Beyond T2 with three-electron density matrices: formaldehyde oxide (H₂COO) with C–O1 at 2.5 Å, (8e, 7o)

The model geometry is planar Cs, with these bond lengths in Å: C–O1 1.26; O1–O2 1.30; C–H1 1.09; C–H2 1.08. Angles: O2–O1–C 121°, H1–C–O1 119°, H2–C–O1 116°. Dihedral: H1–C–O1–O2 0°. From there C–O1 is set to 2.5 Å, the pieces moving rigidly. H is the Coulomb Hamiltonian of 8 electrons in the 7 natural orbitals of a ¹A′ CASSCF/def2-SVP solution, with 8 inner orbitals (8 a′) kept full. This finite model is defined by its integrals in double precision, and its lower bounds say nothing about the continuum.

Orbitals (Cs labels; main atomic weights):
1 (a″): π(O1–O2); O1 2p 84%, O2 2p 16%
2 (a′): σ(C–H1); H1 1s 43%, C 2p 35%
3 (a′): σ(C–O1); O1 2p 47%, C 2p 36%
4 (a″): mixed π; C 2p 50%, O2 2p 42%
5 (a″): π*(C–O1, O1–O2); C 2p 50%, O2 2p 41%
6 (a′): σ*(C–O1); C 2p 42%, O1 2p 38%
7 (a′): σ*(C–H1); H1 1s 54%, C 2p 27%

The determinant Φ with occupations |2222000⟩ lies at −187.9613 hartree. E is H's lowest singlet eigenvalue, in millihartree (mEh) from there, and −E will be called the correlation energy. How much of the gap that the two-electron conditions leave do the four three-electron conditions close, and which of them matter?

Energy bounds are rounded outwards (lower ones down, upper ones up). The gaps and percentages that follow come from the printed numbers, except the last sentence's shares, which are rounded to add up to 100%.

⟨H⟩ is linear in the one- and two-electron density matrices (the moments), so its minimum under conditions that every state obeys is a lower bound, here certified in interval arithmetic. The minimizing moments are called the optimum. With annihilators a, occupations n = a†a and their total N, ⟨B†B⟩ ≥ 0 for any linear combination B of monomials aa (D), a†a† (Q) or a†a (G). For aaa (T1) or a†aa (T2), the three-electron terms cancel in ⟨B†B + BB†⟩ ≥ 0. The moments are spin-invariant, and obey the sum rules ⟨X(N − 8)⟩ = ⟨XS_z⟩ = 0 for X = 1 or a†a.

Full CI (254 ¹A′ functions) gives a state Ψ with the leading weights |2222000⟩ 0.321, |2220200⟩ 0.266, |2211110⟩ 0.174, |2202020⟩ 0.118, |2200220⟩ 0.108, |2022002⟩ 0.0024. With such a weight, Φ may lie well above the Hartree–Fock determinant, which would make relative gaps look smaller. Ψ proves E ≤ −398.4666 and is numerically exact, so a lower bound's gap to that is its own slack. With two-electron moments alone:
conditions | E ≥ | gap | gap over −E | seconds
DQG | −406.49 | 8.0234 | 2.0% | 0.3
DQG+T1 | −400.175 | 1.7084 | 0.43% | 0.5
DQG+T1+T2 | −398.704 | 0.2374 | 0.060% | 2.6

T1 and T2 each ask only that a sum of two squares be positive. With three-electron moments as further unknowns, each square can be held positive alone: ⟨B†B⟩ ≥ 0 for B of type aaa (D3) and a†a†a† (Q3), which add up to T1, and a†aa (E3) and a†a†a (F3), which add up to T2. The sum rules, now also with X = a†a†aa, tie the 56 electron triples to the 28 pairs. The unknowns grow from 353 to 3,871, and the new conditions are matrices of these sizes, by spatial symmetry.
operators | a′ | a″
D3, Q3, spin 1/2 | 56 | 56
D3, Q3, spin 3/2 | 16 | 19
E3, F3, spin 1/2 | 172 | 171
E3, F3, spin 3/2 | 72 | 75

Each line below adds some of them to DQG+T1+T2. An eigenvalue is the least value of a condition's mean square over B with coefficients of norm 1, and the last column has those below −10⁻⁵ of the conditions left out, at the optimum found. That optimum is uncertified. Its three-electron moments do not enter ⟨H⟩ and need not be unique, so one violated inequality can sometimes be mended at no cost, even where the whole condition cannot.
added | E ≥ | gap over −E | share of the DQG+T1+T2 gap closed | seconds | eigenvalues
D3 and Q3 | −398.694 | 0.057% | 4.2% | 52 | E3 −0.0051, F3 −0.0055
E3 | −398.5823 | 0.029% | 51% | 55 | D3 −0.00002, Q3 −0.00091, F3 −0.0012
F3 | −398.4955 | 0.0073% | 88% | 47 | D3 −0.00027, Q3 −0.00001, E3 −0.00030
E3 and F3 | −398.4784 | 0.0030% | 95% | 57 | –
all four | −398.4774 | 0.0027% | 95% | 68 | –

With D3 and Q3, the optimum violates F3, for example on orbitals 2 [σ(C–H1)], 3 [σ(C–O1)] and 6 [σ*(C–O1)]. Take B₁ = a†₂↑a†₆↓a₃↓ and B₂ = a†₂↑a†₃↑a₆↑.
rounded mean of | Ψ | optimum
B₁†B₁ = (1−n₂↑)n₃↓(1−n₆↓) = n₃↓ − n₂↑n₃↓ − n₃↓n₆↓ + n₂↑n₃↓n₆↓ | 0.0057 | 0.0055
B₂†B₂ = (1−n₂↑)(1−n₃↑)n₆↑ | 0.0025 | 0.0018
B₁†B₂ = (1−n₂↑)a†₃↑a†₃↓a₆↓a₆↑ | −0.0033 | −0.0039
In the last column the cross term's size exceeds the Cauchy–Schwarz limit √(0.0055×0.0018) = 0.0031. For B = B₁ + 2B₂, ⟨B†B⟩ = 0.0055 + 4×0.0018 − 4×0.0039 = −0.0029, against 0.0025 in Ψ. T2 lets this pass, because the optimum's ⟨BB†⟩ is about 1.3, which makes up for it. Imposing this 2×2 block alone gains next to nothing.

With E3, the optimum violates F3, for example on orbitals 1 [π(O1–O2)], 2 [σ(C–H1)], 3 [σ(C–O1)] and 6 [σ*(C–O1)]. Take B₁ = a†₆↑a†₆↓a₁↓, B₂ = a†₃↑a†₃↓a₁↓ and B₃ = a†₁↑a†₂↓a₆↓, with B₁†B₃ = 0.
rounded mean of | Ψ | optimum
B₁†B₁ = n₁↓(1−n₆↑)(1−n₆↓) = n₁↓ − n₁↓n₆↑ − n₁↓n₆↓ + n₁↓n₆↑n₆↓ | 0.59297 | 0.59335
B₂†B₂ = n₁↓(1−n₃↑)(1−n₃↓) | 0.22876 | 0.22818
B₃†B₃ = (1−n₁↑)(1−n₂↓)n₆↓ | 0.00001 | 0.00004
B₁†B₂ = n₁↓a†₃↑a†₃↓a₆↓a₆↑ | −0.36776 | −0.36744
B₂†B₃ = a†₁↓a₃↓a₃↑a†₁↑a†₂↓a₆↓ = −a†₁↑a†₁↓a†₂↓a₆↓a₃↓a₃↑ | 0.00000 | −0.00052
For B = 3B₁ + 5B₂ + 9B₃, the last column gives ⟨B†B⟩ = 9×0.59335 + 25×0.22818 + 81×0.00004 − 30×0.36744 − 90×0.00052 = −0.02211, against 0.02374 in Ψ. T2 lets this pass, because the optimum's ⟨BB†⟩ is about 55, which makes up for it. Imposing this 3×3 block alone gains next to nothing.

The optima can be compared with Ψ. In this selection, n with no arrow counts both spins, and S is an orbital's spin.
rounded mean of | Ψ | all four | DQG+T1+T2 | DQG
n₁ | 1.999 | 1.999 | 1.998 | 1.987
n₂ | 1.980 | 1.980 | 1.980 | 1.976
n₃ | 1.365 | 1.365 | 1.368 | 1.441
n₄ | 1.066 | 1.067 | 1.073 | 1.086
n₅ | 0.934 | 0.934 | 0.926 | 0.896
n₆ | 0.636 | 0.636 | 0.635 | 0.590
n₇ | 0.020 | 0.020 | 0.020 | 0.024
a†₅↑a†₅↓a₄↓a₄↑ | −0.409 | −0.409 | −0.409 | −0.471
a†₆↑a†₆↓a₃↓a₃↑ | −0.368 | −0.368 | −0.367 | −0.422
a†₇↑a†₇↓a₂↓a₂↑ | −0.086 | −0.086 | −0.086 | −0.093
S₅·S₆ | −0.093 | −0.093 | −0.094 | −0.021
S₃·S₄ | −0.093 | −0.093 | −0.093 | −0.025

So −398.4774 ≤ E ≤ −398.4666. The three-electron conditions divide the gap by about 0.2374/0.0108 = 22, for 26 times the run time. What is left is the sum of the certificate's squares in Ψ. In the one found, before rounding, F3 holds 59%, E3 holds 37% and Q3 holds 4%.